When does the well r e^(−r) − r e^(−3r) first bind in the s wave? Pointwise and averaged bounds

Take H = −∇² − g v(r) (ħ = 1, mass ½) in the continuum in three dimensions, with v(r) = r e^(−r) − r e^(−3r). Bound states with ℓ = 0 appear at g = g₁, g₂, …. Write the radial function at zero energy as f/r, and bound g₁ by iterating from f₀ = 1. Compare the start 1 − e^(−3r), and the case of v multiplied by e^(−r).

Bounds are rounded outwards (lower ones down, upper ones up), and Temple's parameter ρ is rounded down. Errors and gaps come from the printed numbers.

Let h = Gf be the bounded solution of −h″ = v f with h(0) = 0. G has a positive kernel and eigenvalues 1/gⱼ, so g₁ lies between the extremes of f/Gf for any positive f (Collatz–Wielandt). Put fₙ₊₁ = Gfₙ.

v f₀ = r e^(−r) − r e^(−3r)
f₁ = 52/27 − (2 + r)e^(−r) + (2/27 + r/9)e^(−3r)
f₀/f₁ has its minimum 1/(52/27) = 27/52 ≈ 0.51923 at r = ∞, and diverges at r = 0.
v f₁ = 52r e^(−r)/27 − (2r + r²)e^(−2r) − 52r e^(−3r)/27 + (56r/27 + 10r²/9)e^(−4r) − (2r/27 + r²/9)e^(−6r)
f₂ = 136415/46656 − (104/27 + 52r/27)e^(−r) + (7/8 + r + r²/4)e^(−2r) + (104/729 + 52r/243)e^(−3r) − (157/1728 + 43r/216 + 5r²/72)e^(−4r) + (7/5832 + r/243 + r²/324)e^(−6r)
f₁/f₂ has its minimum (52/27)/(136415/46656) = 89856/136415 ≈ 0.65870 at r = ∞, and has its maximum, from the slopes, (8/9)/(4367/3888) = 3456/4367 ≈ 0.79139 at r = 0. Then f₃ and f₄ are found in the same way, but not written out.

G is symmetric, so aᵢ₊ⱼ = ∫₀^∞ v fᵢ fⱼ dr depends only on i + j, and each aₖ/aₖ₊₁ is a Rayleigh quotient above g₁.
a₀ = 1 − 1/9 = 8/9 ≈ 0.8888889
a₁ = 52/27 − 1/2 − 1/4 − 52/243 + 7/54 + 5/144 − 1/486 − 1/972 = 4367/3888 ≈ 1.123200, a₀/a₁ = 3456/4367 ≈ 0.7913900
a₂ ≈ 1.5972603, a₁/a₂ ≈ 0.7032038
a₃ ≈ 2.2994067, a₂/a₃ ≈ 0.6946402
a₄ ≈ 3.3157103, a₃/a₄ ≈ 0.6934884

Temple's inequality needs a number ρ ≤ g₂. Here Tr G = ∫ r v dr = 52/27 ≈ 1.9259, so g₁ ≤ a₁/a₂ ≤ 0.7033 gives g₂ ≥ 1/(52/27 − 1/0.7033) ≥ 1.98. With ρ = 1.98, g₁ ≥ (ρaₖ₊₁ − aₖ)/(ρaₖ₊₂ − aₖ₊₁) if the numerator is positive, and k = 0 gives about 1.33505/2.03938. The row for fₙ gives the extremes of fₙ₋₁/fₙ, and then Temple's lower and Rayleigh's upper bound from the unrounded moments up to a₂ₙ, each pair with its relative gap.

iterate | least ratio | greatest | gap/g₁ | Temple | Rayleigh | gap/g₁
f₁ | 0.519 | none | open | 0.654 | 0.7033 | 7.1%
f₂ | 0.658 | 0.792 | 19% | 0.69286 | 0.69349 | 0.091%
f₃ | 0.6873 | 0.7033 | 2.3% | 0.6932823 | 0.6932958 | 0.0019%
f₄ | 0.69233 | 0.6947 | 0.34% | 0.69329115 | 0.69329147 | 0.000046%

A validated node count gives 0.693291360 < g₁ < 0.693291361, and g₂ ≈ 4.583. Measured from the middle of that interval, the last step divided the least ratio's error by 6.2 and Rayleigh's by 41. Knowing g₂ ≥ 4.58 would raise Temple's bound at f₂ to 0.6932829, and cut its error from 0.062% to 0.0012%.

Starting instead from f₀ = 1 − e^(−3r):
v f₀ = r e^(−r) − r e^(−3r) − r e^(−4r) + r e^(−6r)
f₁ = 1645/864 − (2 + r)e^(−r) + (2/27 + r/9)e^(−3r) + (1/32 + r/16)e^(−4r) − (1/108 + r/36)e^(−6r)
f₀/f₁ has its minimum 1/(1645/864) = 864/1645 ≈ 0.52523 at r = ∞, and has its maximum, from the slopes, 3/(41/48) = 144/41 ≈ 3.5122 at r = 0. Then f₂ is found in the same way, but not written out.
a₀ = 1 − 1/9 − 1/8 + 1/18 + 1/49 − 1/81 = 26275/31752 ≈ 0.8275069
a₁ ≈ 1.08680008, a₀/a₁ ≈ 0.7614160
a₂ ≈ 1.54941191, a₁/a₂ ≈ 0.7014275
So a₁/a₂ gives g₁ ≤ 0.7015, an error of 1.2% instead of 1.4%, and f₁/f₂ lies between 0.660 and 0.774, a gap of 16% instead of 19%.

For v multiplied by e^(−r), from f₀ = 1:
v f₀ = r e^(−2r) − r e^(−4r)
f₁ = 7/32 − (1/4 + r/4)e^(−2r) + (1/32 + r/16)e^(−4r)
f₀/f₁ has its minimum 1/(7/32) = 32/7 ≈ 4.5714 at r = ∞, and diverges at r = 0.
v f₁ = 7r e^(−2r)/32 − (15r/32 + r²/4)e^(−4r) + (9r/32 + 5r²/16)e^(−6r) − (r/32 + r²/16)e^(−8r)
f₂ = 33635/884736 − (7/128 + 7r/128)e^(−2r) + (21/1024 + 23r/512 + r²/64)e^(−4r) − (7/1728 + 47r/3456 + 5r²/576)e^(−6r) + (7/32768 + r/1024 + r²/1024)e^(−8r)
f₁/f₂ has its minimum (7/32)/(33635/884736) = 27648/4805 ≈ 5.7540 at r = ∞, and has its maximum, from the slopes, (3/16)/(3047/110592) = 20736/3047 ≈ 6.8054 at r = 0.
a₀ = 1/4 − 1/16 = 3/16 = 0.1875
a₁ = 7/128 − 15/512 − 1/128 + 1/128 + 5/1728 − 1/2048 − 1/4096 = 3047/110592 ≈ 0.02755172, a₀/a₁ = 20736/3047 ≈ 6.805382
a₂ = 77957/17280000 ≈ 0.004511400, a₁/a₂ = 173125/28348 ≈ 6.107133
a₃ ≈ 0.00074668609, a₂/a₃ ≈ 6.041897
a₄ ≈ 0.00012375703, a₃/a₄ ≈ 6.033484
Tr G = 7/32 = 0.21875 and g₁ ≤ a₁/a₂ ≤ 6.108 allow ρ = 18.1. Temple's quotient at f₂ is about 0.00900362/0.00149332, so the moments give 6.0292 ≤ g₁ ≤ 6.0335, while f₁/f₂ lies between 5.75 and 6.81. These gaps are 0.071% and 18% of the node count's g₁ ≈ 6.032.